A wire network of nine cells at flux 1/2 per square

· · 1 · ·
2 3 4 · ·
5 6 7 8 9

Equal digits mark the unit squares of one cell, and thin wires follow the cells' outlines. With f = 1/2 flux quanta per square, bound the lowest eigenvalue λ of (−i d/ds − a)², where a is the vector potential along a wire and junctions are Kirchhoff. In a superconductor, λ sets the Little–Parks shift of Tc.

Bounds are rounded outwards (lower ones down, upper ones up). Percentages come from the printed bounds.

From the picture's lower left corner, the junctions are at A(1, 2), B(2, 2), C(3, 2), D(0, 1), E(1, 1), F(2, 1), G(3, 1), H(4, 1), I(1, 0), J(2, 0), K(3, 0), L(4, 0). A ring of length P whose flux is δ from an integer costs at least (2πδ/P)². Share out each wire's kinetic energy among rings:

cells enclosed | wires | P | flux | level | share | share×level ≥
1 | BC BC′ | 4 | 1/2 | π²/16 | 1/2 | 0.308
2 | AD AE DE | 4 | 1/2 | π²/16 | 1/2 | 0.308
3 | AB AE BF EF | 4 | 1/2 | π²/16 | 1/2 | 0.308
4 | BC BF CG FG | 4 | 1/2 | π²/16 | 1/2 | 0.308
5 | DE DI EI | 4 | 1/2 | π²/16 | 1/2 | 0.308
6 | EF EI FJ IJ | 4 | 1/2 | π²/16 | 1/2 | 0.308
7 | FG FJ GK JK | 4 | 1/2 | π²/16 | 1/2 | 0.308
8 | GH GK HL KL | 4 | 1/2 | π²/16 | 1/2 | 0.308
9 | HL HL′ | 4 | 1/2 | π²/16 | 1/2 | 0.308
1, 2, 3, 4, 5, 6, 7, 8, 9 | AB AD BC′ CG DI GH HL′ IJ JK KL | 16 | 9/2 | π²/256 | 1/2 | 0.019

No wire's shares may exceed 1 in all, and each wire collects share×level from every ring through it. The phase θ is for later.

wire | cells beside it | ℓ | θ = 2πf∫x dy | share used | cost per probability
AB | 3 | 1 | 0 | 1 | 0.308 + 0.019 = 0.327
AD | 2 | 2 | 0 | 1 | 0.308 + 0.019 = 0.327
AE | 2, 3 | 1 | −π | 1 | 0.308 + 0.308 = 0.616
BC | 1, 4 | 1 | 0 | 1 | 0.308 + 0.308 = 0.616
BC′ | 1 | 3 | −π | 1 | 0.308 + 0.019 = 0.327
BF | 3, 4 | 1 | −2π | 1 | 0.308 + 0.308 = 0.616
CG | 4 | 1 | −3π | 1 | 0.308 + 0.019 = 0.327
DE | 2, 5 | 1 | 0 | 1 | 0.308 + 0.308 = 0.616
DI | 5 | 2 | 0 | 1 | 0.308 + 0.019 = 0.327
EF | 3, 6 | 1 | 0 | 1 | 0.308 + 0.308 = 0.616
EI | 5, 6 | 1 | −π | 1 | 0.308 + 0.308 = 0.616
FG | 4, 7 | 1 | 0 | 1 | 0.308 + 0.308 = 0.616
FJ | 6, 7 | 1 | −2π | 1 | 0.308 + 0.308 = 0.616
GH | 8 | 1 | 0 | 1 | 0.308 + 0.019 = 0.327
GK | 7, 8 | 1 | −3π | 1 | 0.308 + 0.308 = 0.616
HL | 8, 9 | 1 | −4π | 1 | 0.308 + 0.308 = 0.616
HL′ | 9 | 3 | −5π | 1 | 0.308 + 0.019 = 0.327
IJ | 6 | 1 | 0 | 1 | 0.308 + 0.019 = 0.327
JK | 7 | 1 | 0 | 1 | 0.308 + 0.019 = 0.327
KL | 8 | 1 | 0 | 1 | 0.308 + 0.019 = 0.327

The cheapest wire bounds the whole, so λ ≥ 0.327, set by AB, AD, BC′, CG, DI, GH, HL′, IJ, JK and KL. From above, London's trial state has constant modulus. If its phase winds (0, 1, 0, 1, 0, 1, 0, 1, 0) times around the cells, its loop currents 2πj obey Kirchhoff's equations, with lengths as resistances and winding − flux as the source:

4j₁ − j₄ = −1/2
4j₂ − j₃ − j₅ = 1 − 1/2
−j₂ + 4j₃ − j₄ − j₆ = −1/2
−j₁ − j₃ + 4j₄ − j₇ = 1 − 1/2
−j₂ + 4j₅ − j₆ = −1/2
−j₃ − j₅ + 4j₆ − j₇ = 1 − 1/2
−j₄ − j₆ + 4j₇ − j₈ = −1/2
−j₇ + 4j₈ − j₉ = 1 − 1/2
−j₈ + 4j₉ = −1/2

Thus j ≈ (−0.109603, 0.085440, −0.071422, 0.061588, −0.086819, 0.067284, −0.072624, 0.080634, −0.104842), and Σj×(right side) ≈ 0.37013. Times 4π², over the total length 26, this gives λ ≤ 0.5621. The windings (0, 1, 0, 1, 0, 1, 0, 0, 1) give the next-lowest value, 0.6257.

Solving on each wire gives an exact count. The levels below k² number Σ⌊kℓ/π⌋ plus the negative pivots of the Hermitian matrix with diagonal Σ cot kℓ and off-diagonals −Σexp(iθ)/sin kℓ.

Here every kℓ is below π, so only the pivots count.

k | pivots, A to L | count
0.6777 | 2.70, 2.29, 1.89, 1.12, 3.15, 3.17, 3.07, 1.16, 1.49, 1.00, 1.08, 0.0063 | 0
0.6778 | 2.70, 2.29, 1.89, 1.12, 3.15, 3.17, 3.07, 1.16, 1.49, 1.00, 1.07, −0.00063 | 1

The count gives 0.45927 ≤ λ ≤ 0.45942. The rings reach 71% of that upper bound, and London's exceeds it by 22%.

The three methods at this and other fields:

flux f | rings' bound, best shares | λ | London's bound | windings
1/20 | 0.0114 | 0.0212 to 0.0213 | 0.0214 | (0, 0, 0, 0, 0, 0, 0, 0, 0)
1/10 | 0.0444 | 0.0829 to 0.0830 | 0.0855 | (0, 0, 0, 0, 0, 0, 0, 0, 0)
1/5 | 0.122 | 0.237 to 0.238 | 0.342 | (0, 0, 0, 0, 0, 0, 0, 0, 0)
3/10 | 0.149 | 0.375 to 0.376 | 0.514 | (0, 0, 1, 0, 0, 0, 1, 0, 0)
2/5 | 0.209 | 0.480 to 0.481 | 0.602 | (0, 1, 0, 1, 0, 1, 0, 1, 0)
1/2 | 0.327 | 0.45927 to 0.45942 | 0.563 | (0, 1, 0, 1, 0, 1, 0, 1, 0)